He⁺ in a spherical cavity with a metal wall: local-energy bounds

In atomic units, H = −½∇² − 2/r + 1 − 1/(4 − r²) acts in the 3D continuum region r < 2, with ψ = 0 at r = 2. The last two terms are the potentials of the charge that the nucleus and the electron induce on the grounded wall. Bound E, the lowest level with ℓ = 1, from both sides. Levels are counted within that sector.

Bounds are rounded outwards (lower ones down, upper ones up). Gaps come from the printed numbers.

Put r = 2x and write the radial function as r f(x). On 0 < x < 1,
  Hf = [−(x − x³)f″ − (4 − 4x²)f′ − (8 − 6x − 8x² + 8x³)f]/(8x − 8x³).
The boundary condition is f(1) = 0. If f > 0 inside, E lies between the extremes of the local energy e = Hf/f (Barta). For e to stay finite, f needs f′(0) = −2f(0) (the cusp) and f″(1) = −3f′(1).

Degree 3 allows:
  f = (1 − x)(7 − 7x + 2x²) = 7 − 14x + 9x² − 2x³,
  f′ = −14 + 18x − 6x²,
  f″ = 18 − 12x,
  (8x − 8x³)·Hf = 64x − 120x² − 8x³ + 136x⁴ − 88x⁵ + 16x⁶,
  e = (8 + x − 7x² + 2x³)/(7 − 5x² + 2x³).
Expand both polynomials in x^j(1 − x)^(3 − j):
j | numerator | denominator | ratio
0 | 8 | 7 | 1.143
1 | 25 | 21 | 1.190
2 | 19 | 16 | 1.188
3 | 4 | 4 | 1.000
The denominators are positive, so f has no other zero and e is a weighted mean of the ratios. Rows 3 and 1, rounded outwards, prove 1.000 ≤ E ≤ 1.191.

Degree 7 does better:
  f = (1 − x)(494 − 494x + 138x² + 32x³ − 39x⁴ + 16x⁵ − 3x⁶) = 494 − 988x + 632x² − 106x³ − 71x⁴ + 55x⁵ − 19x⁶ + 3x⁷,
  f′ = −988 + 1264x − 318x² − 284x³ + 275x⁴ − 114x⁵ + 21x⁶,
  f″ = 1264 − 636x − 852x² + 1100x³ − 570x⁴ + 126x⁵,
  (8x − 8x³)·Hf = 4548x − 9076x² + 1092x³ + 8784x⁴ − 7732x⁵ + 2752x⁶ − 156x⁷ − 364x⁸ + 176x⁹ − 24x¹⁰,
  e = (1137 + 5x − 854x² + 483x³ − 113x⁴ − 21x⁵ + 32x⁶ − 6x⁷)/(988 − 712x² + 340x³ − 14x⁴ − 46x⁵ + 26x⁶ − 6x⁷).
Expand both polynomials in x^j(1 − x)^(7 − j):
j | numerator | denominator | ratio
0 | 1137 | 988 | 1.15081
1 | 7964 | 6916 | 1.15153
2 | 23053 | 20036 | 1.15058
3 | 36083 | 31360 | 1.15061
4 | 33174 | 28806 | 1.15164
5 | 17950 | 15580 | 1.15212
6 | 5302 | 4608 | 1.15061
7 | 663 | 576 | 1.15104
Rows 2 and 5, rounded outwards, prove 1.15057 ≤ E ≤ 1.15212. Subdivision sharpens that to 1.15080 ≤ E ≤ 1.15138, with e least at x = 0.

The next level in the sector is Δ ≈ 4.39 higher. Polynomials fitted to flatten e about a numerical solution's energy, checked exactly, give:
degree | lower | upper | gap/Δ | seconds
5 | 1.145 | 1.156 | 0.0025 | 0.008
7 | 1.15106 | 1.15131 | 5.7e-5 | 0.01
9 | 1.1511891 | 1.1511958 | 1.5e-6 | 0.01
11 | 1.15119242 | 1.15119261 | 4.3e-8 | 0.02

At E ≈ 1.1512 the eigenfunction's series begins 1 − 2x + 1.28x² − 0.212x³ − 0.158x⁴ + 0.149x⁵, and f/494 begins 1 − 2x + 1.28x² − 0.215x³ − 0.144x⁴ + 0.111x⁵. The printed f of degree 7 has ⟨r⟩ ≈ 1.113, against 1.113 for the eigenfunction (both uncertified). Its bounds are 1.3e-4 Δ apart, while its mean energy agrees with E to 1e-8 Δ.

The sector's lowest level of H + g/r is concave in g, with slope ⟨1/r⟩. Local-energy bounds put it above 1.25191 at g = 0.1, above 1.04977 at g = −0.1 and below 1.15120 at g = 0. The two chords give 1.0071 ≤ ⟨1/r⟩ ≤ 1.0143.